A wire network of seven cells at flux 1/4 per square

· · 1 1 2
3 3 4 2 2
5 3 3 · ·
6 3 3 · ·
7 · · · ·

Equal digits mark the unit squares of one cell, and thin wires follow the cells' outlines. With f = 1/4 flux quanta per square, bound the lowest eigenvalue λ of (−i d/ds − a)², where a is the vector potential along a wire and junctions are Kirchhoff. In a superconductor, λ sets the Little–Parks shift of Tc.

Bounds are rounded outwards (lower ones down, upper ones up). Percentages come from the printed bounds.

From the picture's lower left corner, the junctions are at A(4, 5), B(2, 4), C(3, 4), D(0, 3), E(3, 3), F(0, 2), G(1, 2), H(0, 1), I(1, 1). A ring of length P whose flux is δ from an integer costs at least (2πδ/P)². Share out each wire's kinetic energy among rings:

cells enclosed | wires | P | flux | level | share | share×level ≥
1 | AB AC BC | 6 | 1/2 | π²/36 | 1/6 | 0.0456
2 | AC AE CE | 8 | 3/4 | π²/256 | 1/2 | 0.0192
3 | BD BE DG EI GI | 12 | 3/2 | π²/144 | 1/2 | 0.0342
4 | BC BE CE | 4 | 1/4 | π²/64 | 1/6 | 0.0257
6 | FG FH GI HI | 4 | 1/4 | π²/64 | 1/6 | 0.0257
5, 6 | DF DG FH GI HI | 6 | 1/2 | π²/36 | 1/6 | 0.0456
6, 7 | FG FH GI HI′ | 6 | 1/2 | π²/36 | 1/6 | 0.0456
1, 2, 4 | AB AE BE | 10 | 3/2 | π²/100 | 1/3 | 0.0328
3, 4, 5, 6, 7 | BC BD CE DF EI FH HI′ | 14 | 5/2 | π²/196 | 1/3 | 0.0167
1, 2, 3, 4, 5, 6 | AB AE BD DF EI FH HI | 18 | 7/2 | π²/324 | 1/6 | 0.0050

No wire's shares may exceed 1 in all, and each wire collects share×level from every ring through it. The phase θ is for later.

wire | cells beside it | ℓ | θ = 2πf∫x dy | share used | cost per probability
AB | 1 | 3 | −π | 2/3 | 0.0456 + 0.0328 + 0.0050 = 0.0834
AC | 1, 2 | 2 | −2π | 2/3 | 0.0456 + 0.0192 = 0.0648
AE | 2 | 5 | −5π | 1 | 0.0192 + 0.0328 + 0.0050 = 0.0570
BC | 1, 4 | 1 | 0 | 2/3 | 0.0456 + 0.0257 + 0.0167 = 0.0880
BD | 3 | 3 | 0 | 1 | 0.0342 + 0.0167 + 0.0050 = 0.0559
BE | 3, 4 | 2 | −π | 1 | 0.0342 + 0.0257 + 0.0328 = 0.0927
CE | 2, 4 | 1 | −3π/2 | 1 | 0.0192 + 0.0257 + 0.0167 = 0.0616
DF | 5 | 1 | 0 | 2/3 | 0.0456 + 0.0167 + 0.0050 = 0.0673
DG | 3, 5 | 2 | −π/2 | 2/3 | 0.0342 + 0.0456 = 0.0798
EI | 3 | 4 | −3π | 1 | 0.0342 + 0.0167 + 0.0050 = 0.0559
FG | 5, 6 | 1 | 0 | 1/3 | 0.0257 + 0.0456 = 0.0713
FH | 6 | 1 | 0 | 1 | 0.0257 + 0.0456 + 0.0456 + 0.0167 + 0.0050 = 0.1386
GI | 3, 6 | 1 | −π/2 | 1 | 0.0342 + 0.0257 + 0.0456 + 0.0456 = 0.1511
HI | 6, 7 | 1 | 0 | 1/2 | 0.0257 + 0.0456 + 0.0050 = 0.0763
HI′ | 7 | 3 | π/2 | 1/2 | 0.0456 + 0.0167 = 0.0623

The cheapest wire bounds the whole, so λ ≥ 0.0559, set by BD and EI. From above, London's trial state has constant modulus. If its phase winds (1, 1, 2, 0, 0, 0, 0) times around the cells, its loop currents 2πj obey Kirchhoff's equations, with lengths as resistances and winding − flux as the source:

6j₁ − 2j₂ − j₄ = 1 − 1/2
−2j₁ + 8j₂ − j₄ = 1 − 3/4
12j₃ − 2j₄ − 2j₅ − j₆ = 2 − 3/2
−j₁ − j₂ − 2j₃ + 4j₄ = −1/4
−2j₃ + 4j₅ − j₆ = −1/4
−j₃ − j₅ + 4j₆ − j₇ = −1/4
−j₆ + 4j₇ = −1/4

Thus j ≈ (0.09876, 0.05401, 0.01771, −0.01546, −0.07854, −0.09955, −0.08739), and Σj×(right side) ≈ 0.14197. Times 4π², over the total length 31, this gives λ ≤ 0.1808. The windings (0, 1, 2, 0, 0, 0, 0) give the next-lowest value, 0.1814.

Solving on each wire gives an exact count. The levels below k² number Σ⌊kℓ/π⌋ plus the negative pivots of the Hermitian matrix with diagonal Σ cot kℓ and off-diagonals −Σexp(iθ)/sin kℓ.

Here every kℓ is below π, so only the pivots count.

k | pivots, A to I | count
0.3562 | 1.49, 4.07, 4.26, 4.02, 0.517, 5.79, 4.21, 3.94, 0.013 | 0
0.3563 | 1.49, 4.07, 4.26, 4.02, 0.514, 5.78, 4.21, 3.94, −0.0068 | 1

The count gives 0.126878 ≤ λ ≤ 0.126950. The rings reach 44% of that upper bound, and London's exceeds it by 42%.

The three methods at this and other fields:

flux f | rings' bound, best shares | λ | London's bound | windings
1/16 | 0.0237 | 0.0504 to 0.0505 | 0.0560 | (0, 0, 1, 0, 0, 0, 0)
1/8 | 0.0304 | 0.0654 to 0.0655 | 0.0893 | (0, 1, 1, 0, 0, 0, 0)
3/16 | 0.0587 | 0.114 to 0.115 | 0.139 | (0, 1, 1, 0, 0, 0, 0)
1/4 | 0.0580 | 0.126878 to 0.126950 | 0.181 | (1, 1, 2, 0, 0, 0, 0)
3/8 | 0.0371 | 0.0966 to 0.0967 | 0.241 | (1, 1, 2, 0, 0, 1, 0)
1/2 | 0.0669 | 0.127 to 0.128 | 0.286 | (1, 2, 3, 0, 1, 0, 1)